Beyond T2 with three-electron density matrices: vinylene carbonate (C₃H₂O₃), (8e, 7o)

The model geometry is planar C2v, with these bond lengths in Å: C1–O1 1.19; C1–O2, C1–O3 1.36; C2–O2, C3–O3 1.36; C2–C3 1.33; C2–H1, C3–H2 1.07. Angles: O3–C1–O2 108°, H1–C2–O2 118°. H is the Coulomb Hamiltonian of 8 electrons in the 7 natural orbitals of a ¹A₁ CASSCF/def2-SVP solution, with 18 inner orbitals (10 a₁, 1 b₁, 7 b₂) kept full. This finite model is defined by its integrals in double precision, and its lower bounds say nothing about the continuum.

Orbitals (C2v labels; main atomic weights):
1 (a₂): mixed π; O2/O3 2p 93%
2 (a₁): σ(C1–O1); O1 2p 63%, C1 2p 22%
3 (b₁): π(C1–O1); O1 2p 68%, C1 2p 27%
4 (b₁): π(C2–C3); C2/C3 2p 93%
5 (a₂): π*(C2–C3); C2/C3 2p 94%
6 (b₁): π*(C1–O1); C1 2p 55%, O1 2p 26%
7 (a₁): σ*(C1–O1); C1 2s 29%, O1 2p 23%, C1 2p 22%, non-valence 11%

The determinant Φ with occupations |2222000⟩ lies at −339.0684 hartree. E is H's lowest singlet eigenvalue, in millihartree (mEh) from there, and −E will be called the correlation energy. How much of the gap that the two-electron conditions leave do the four three-electron conditions close, and which of them matter?

Energy bounds are rounded outwards (lower ones down, upper ones up). The gaps and percentages that follow come from the printed numbers.

⟨H⟩ is linear in the one- and two-electron density matrices (the moments), so its minimum under conditions that every state obeys is a lower bound, here certified in interval arithmetic. The minimizing moments are called the optimum. With annihilators a, occupations n = a†a and their total N, ⟨B†B⟩ ≥ 0 for any linear combination B of monomials aa (D), a†a† (Q) or a†a (G). For aaa (T1) or a†aa (T2), the three-electron terms cancel in ⟨B†B + BB†⟩ ≥ 0. The moments are spin-invariant, and obey the sum rules ⟨X(N − 8)⟩ = ⟨XS_z⟩ = 0 for X = 1 or a†a.

Full CI (142 ¹A₁ functions) gives a state Ψ with the leading weights |2222000⟩ 0.928, |2220200⟩ 0.039, |2202020⟩ 0.015, |2112011⟩ 0.0098, |2022002⟩ 0.0036, |2211020⟩ 0.00088. Ψ proves E ≤ −95.2162 and is numerically exact, so a lower bound's gap to that is its own slack. With two-electron moments alone:
conditions | E ≥ | gap | gap over −E | seconds
DQG | −98.04 | 2.8238 | 3.0% | 0.2
DQG+T1 | −96.277 | 1.0608 | 1.1% | 0.4
DQG+T1+T2 | −95.3010 | 0.0848 | 0.089% | 1.7

T1 and T2 each ask only that a sum of two squares be positive. With three-electron moments as further unknowns, each square can be held positive alone: ⟨B†B⟩ ≥ 0 for B of type aaa (D3) and a†a†a† (Q3), which add up to T1, and a†aa (E3) and a†a†a (F3), which add up to T2. The sum rules, now also with X = a†a†aa, tie the 56 electron triples to the 28 pairs. The unknowns grow from 209 to 2,027, and the new conditions are matrices of these sizes, by spatial symmetry.
operators | a₁ | a₂ | b₁ | b₂
D3, Q3, spin 1/2 | 28 | 28 | 32 | 24
D3, Q3, spin 3/2 | 8 | 8 | 7 | 12
E3, F3, spin 1/2 | 86 | 86 | 99 | 72
E3, F3, spin 3/2 | 36 | 36 | 39 | 36

Each line below adds some of them to DQG+T1+T2. An eigenvalue is the least value of a condition's mean square over B with coefficients of norm 1, and the last column has those below −10⁻⁵ of the conditions left out, at the optimum found. That optimum is uncertified. Its three-electron moments do not enter ⟨H⟩ and need not be unique, so one violated inequality can sometimes be mended at no cost, even where the whole condition cannot.
added | E ≥ | gap over −E | share of the DQG+T1+T2 gap closed | seconds | eigenvalues
D3 and Q3 | −95.3010 | 0.089% | 0% | 14 | E3 −0.0011, F3 −0.0011
E3 | −95.2271 | 0.011% | 87% | 16 | Q3 −0.00023, F3 −0.00030
F3 | −95.2179 | 0.0018% | 98% | 17 | D3 −0.00027, E3 −0.00039
E3 and F3 | −95.2170 | 0.00084% | 99.1% | 19 | –
all four | −95.2169 | 0.00074% | 99.2% | 22 | –

With D3 and Q3, the optimum violates F3, for example on orbitals 3 [π(C1–O1)], 4 [π(C2–C3)] and 6 [π*(C1–O1)]. Take B₁ = a†₄↑a†₆↓a₃↓ and B₂ = a†₃↑a†₄↑a₆↑.
rounded mean of | Ψ | optimum
B₁†B₁ = n₃↓(1−n₄↑)(1−n₆↓) = n₃↓ − n₃↓n₄↑ − n₃↓n₆↓ + n₃↓n₄↑n₆↓ | 0.03954 | 0.03952
B₂†B₂ = (1−n₃↑)(1−n₄↑)n₆↑ | 0.00091 | 0.00079
B₁†B₂ = −(1−n₄↑)a†₃↑a†₃↓a₆↓a₆↑ | 0.00519 | 0.00621
In the last column the cross term's size exceeds the Cauchy–Schwarz limit √(0.03952×0.00079) = 0.00559. For B = B₁ − 6B₂, ⟨B†B⟩ = 0.03952 + 36×0.00079 − 12×0.00621 = −0.00656, against 0.01002 in Ψ. T2 lets this pass, because the optimum's ⟨BB†⟩ is about 32, which makes up for it. Imposing this 2×2 block alone gains next to nothing.

With E3, the optimum violates F3, for example on orbitals 1 [mixed π], 2 [σ(C1–O1)], 3 [π(C1–O1)], 4 [π(C2–C3)], 5 [π*(C2–C3)], 6 [π*(C1–O1)] and 7 [σ*(C1–O1)]. Take B₁ = a†₆↑a†₇↑a₁↑, B₂ = a†₅↑a†₆↓a₂↓, B₃ = a†₂↑a†₃↑a₁↑ and B₄ = a†₁↓a†₄↑a₂↓.
rounded mean of | Ψ | optimum
B₁†B₁ = n₁↑(1−n₆↑)(1−n₇↑) = n₁↑ − n₁↑n₆↑ − n₁↑n₇↑ + n₁↑n₆↑n₇↑ | 0.96882 | 0.96881
B₂†B₂ = n₂↓(1−n₅↑)(1−n₆↓) | 0.92968 | 0.92966
B₃†B₃ = n₁↑(1−n₂↑)(1−n₃↑) | 0.00172 | 0.00172
B₄†B₄ = (1−n₁↓)n₂↓(1−n₄↑) | 0.00014 | 0.00013
B₁†B₂ = a†₁↑a₇↑a₆↑a†₅↑a†₆↓a₂↓ = a†₁↑a†₅↑a†₆↓a₇↑a₆↑a₂↓ | 0.00000 | 0.00000
B₁†B₃ = n₁↑a†₂↑a†₃↑a₇↑a₆↑ | 0.03779 | 0.03778
B₁†B₄ = a†₁↑a₇↑a₆↑a†₁↓a†₄↑a₂↓ = a†₁↑a†₁↓a†₄↑a₇↑a₆↑a₂↓ | 0.00000 | −0.00001
B₂†B₃ = a†₂↓a₆↓a₅↑a†₂↑a†₃↑a₁↑ = −a†₂↑a†₂↓a†₃↑a₆↓a₅↑a₁↑ | 0.00000 | −0.00001
B₂†B₄ = n₂↓a†₁↓a†₄↑a₆↓a₅↑ | 0.01095 | 0.01100
B₃†B₄ = a†₁↑a₃↑a₂↑a†₁↓a†₄↑a₂↓ = −a†₁↑a†₁↓a†₄↑a₃↑a₂↓a₂↑ | 0.00000 | 0.00021
For B = B₁ − B₂ − 30B₃ + 52B₄, the last column gives ⟨B†B⟩ = 0.96881 + 0.92966 + 900×0.00172 + 2704×0.00013 − 2×0.00000 − 60×0.03778 − 104×0.00001 − 60×0.00001 − 104×0.01100 − 3120×0.00021 = −0.26965, against 0.41886 in Ψ. T2 lets this pass, because the optimum's ⟨BB†⟩ is about 26, which makes up for it. Imposing this 4×4 block alone gains next to nothing.

The optima can be compared with Ψ. In this selection, n with no arrow counts both spins, and S is an orbital's spin.
rounded mean of | Ψ | all four | DQG+T1+T2 | DQG
n₁ | 1.998 | 1.998 | 1.998 | 1.997
n₂ | 1.981 | 1.981 | 1.981 | 1.980
n₃ | 1.955 | 1.955 | 1.955 | 1.953
n₄ | 1.917 | 1.917 | 1.917 | 1.916
n₅ | 0.083 | 0.083 | 0.083 | 0.085
n₆ | 0.046 | 0.046 | 0.046 | 0.050
n₇ | 0.019 | 0.019 | 0.019 | 0.020
a†₅↑a†₅↓a₄↓a₄↑ | −0.196 | −0.196 | −0.196 | −0.196
a†₆↑a†₆↓a₃↓a₃↑ | −0.125 | −0.125 | −0.125 | −0.125
a†₇↑a†₇↓a₂↓a₂↑ | −0.063 | −0.063 | −0.063 | −0.064
S₂·S₇ | −0.007 | −0.007 | −0.007 | −0.007
S₃·S₆ | −0.007 | −0.007 | −0.006 | −0.006

So −95.2169 ≤ E ≤ −95.2162. The three-electron conditions divide the gap by about 0.0848/0.0007 = 121, for 13 times the run time.